Delsarte–Yudin and Cohn–Woo three-point bounds for 8 particles on the sphere S² with the exponential repulsion exp(−3r)

N = 8 classical particles lie on the unit sphere in ℝ³, and r is the chord between two. The energy E sums exp(−3r) over all 28 pairs, and E₀ is its minimum.

Bounds are rounded outwards (lower ones down, upper ones up). The percentages that pairs and triples leave or close come from the printed bounds.

Write exp(−3r) as f(t), with t = x·y = 1 − r²/2. The zonal polynomials of S² are P₁ = t, P₂ = (3t² − 1)/2, P₃ = (5t³ − 3t)/2, P₄ = (35t⁴ − 30t² + 3)/8, … By the addition theorem, each structure factor S_k = 1 + (1/4) Σ_pairs P_k(t) is a sum of squares. For h = Σ c_k P_k,
E = 32 c₀ − 4 h(1) + Σ_pairs (f − h) + 4 Σ_(k≥1) c_k S_k,
so E₀ ≥ 32 c₀ − 4 h(1) if h ≤ f and c₁, c₂, … ≥ 0.

Where should h touch f? The uniform moments are ⟨t^j⟩ = 0, 1/3, 0, 1/5, … If S₁ to S_m vanished, a particle's 7 partners would have Σ t^j = 8⟨t^j⟩ − 1 = −1, 5/3, −1, 3/5, … up to j = m. Rule m, the Gauss or Radau quadrature for these sums, puts w partners at each root t of a polynomial. As f's derivatives are nonnegative, its Hermite interpolant there is an h ≤ f. Each has c_k ≥ 0, and proves E₀ ≥ 4 Σ w f. The last column is the rule's own 1 + Σ w P_(m+1)(t), which no real configuration can make negative. All entries are calculated from the unrounded t and w.
m | polynomial | t (w) | f(t) | lower bound | S_(m+1)
1 | 7t + 1 | −1/7 (7) | 0.01072 | 0.300 | −2.3
2 | (t + 1)(9t − 1) | −1 (1.6), 1/9 (5.4) | 0.002479, 0.01832 | 0.4114 | −1.5
3 | 6t² + 3t − 1 | −0.729 (2.72), 0.229 (4.28) | 0.003779, 0.02409 | 0.45378 | 0.78
At m = 4, the rule has a root outside (−1, 1). Rule 3 has S₅ = 3.5, S₆ = 0.32, S₇ = −0.38, S₈ = 1.2, S₉ = 1.1. Imposing S_k ≥ 0 up to k = 16 gives 0.45556.

For an explicit h of degree 3, round the nodes to −0.7, −0.7, 0.2, 0.2 (doubled where h is tangent). Calculated unrounded and shown to 6 decimals, f's divided differences are
order 0: 0.003959, 0.003959, 0.022489, 0.022489
order 1: 0.006441, 0.020589, 0.053337
order 2: 0.015719, 0.036387
order 3: 0.022965
h = 0.003959 + 0.006441(t + 0.7) + 0.015719(t + 0.7)² + 0.022965(t + 0.7)²(t − 0.2)
= 0.01392 + 0.033271t + 0.043277t² + 0.022965t³
= 0.028346 + 0.047049 P₁ + 0.028851 P₂ + 0.009186 P₃.
Here f − h = (t + 0.7)²(t − 0.2)² f⁽⁴⁾(ξ)/24 ≥ 0, h(1) = 0.113432 and E₀ ≥ 0.4533.

Could real particles follow rule 3? Call its shells A, B. The polynomials ℓ_a = Σ ℓ_ak P_k that are 1 on shell a and 0 on the others are 0.2389 − 1.0445 P₁, 0.7611 + 1.0445 P₁. Sums of their products would be uniform averages, so a pair in shell c, at t, would carry 8 Σ ℓ_ak ℓ_bk P_k(t)/n_k − ℓ_a(1)δ_bc − ℓ_b(1)δ_ac triangles with the other sides a and b, where n_k = 1, 3 counts harmonics. The table uses the unrounded t and ℓ.
ab on c | Gram determinant | count
AA on A | −1.367 | −0.052
AB on A | 0.129 | 1.769
BB on A | 0.288 | 2.514
AA on B | 0.129 | 1.122
AB on B | 0.288 | 1.595
BB on B | 0.867 | 1.689
The count is negative for AA on A. About one particle, each of its B partners would see others at azimuthal cosines −0.824 (×1.595), 0.186 (×1.689), so (from the unrounded values) their structure factors on S¹ would start 0, 0, 0.47, 1.05, 3.94, −1.15, first negative at k = 6.

For three distinct particles x, y, z let u = x·y, v = x·z, p = y·z − uv and q = (1 − u²)(1 − v²). The zonal polynomials of the azimuths about x become Q₀ = 1, Q₁ = p, Q₂ = 2p² − q, Q₃ = 4p³ − 3pq, Q₄ = 8p⁴ − 8p²q + q², Q₅ = 16p⁵ − 20p³q + 5pq², … Averaged over triples, M_k[i, j] = 6⟨u^i v^j Q_k⟩ + ⟨u^(i+j) (1 − u²)^k⟩ is positive semidefinite, by the same addition theorem, and the Gram determinant requires q ≥ p². A semidefinite program adds this up to total degree D, and interval arithmetic verifies its bound.
D | moments | nearest shells t (w) with w > 0.06, uncertified | lower bound | seconds
6 | 22 | −0.78 (1.9), −0.57 (0.8), −0.05 (0.4), 0.25 (3.9) | 0.45628 | 0.09
8 | 40 | −0.75 (2.4), −0.42 (0.3), −0.04 (0.4), 0.25 (3.8), 0.41 (0.1) | 0.45876 | 0.3
10 | 66 | −0.78 (2.1), −0.49 (0.6), −0.08 (0.7), 0.25 (3.5), 0.43 (0.2) | 0.460619 | 0.5
12 | 101 | −0.8 (2), −0.38 (1), 0.18 (2), 0.31 (2) | 0.46104236 | 4.3

The best of 1000 numerical descents has, numerically, the point group D4d and the same distances around every particle. Its pairs lie at t = −0.798 (×8), −0.382 (×4), 0.180 (×8), 0.309 (×8), where f = 0.003385, 0.006820, 0.02144, 0.02939 (at the unrounded t). Its verified energy gives 0.46104236 ≤ E₀ ≤ 0.46104239. Pairs alone leave 1.2% of the upper bound. Triples close 13.1% of that at D = 6, 58.4% at D = 8, 92.3% at D = 10 and over 99.9% at D = 12, leaving under 10⁻⁵%.

At D = 10 the gain over pairs (uncertified) falls to 85% without q ≥ p², 92% without M₀, 38% without M₁, 38% without M₂ and 67% without M₄. It stays above 95% without any one of M₃ and M₅. At D = 12, no pair's slack can exceed the gap, so interval bounds on it show that a ground state has every r in [1.173, 1.179], [1.277, 1.285], [1.659, 1.667] or [1.893, 1.899].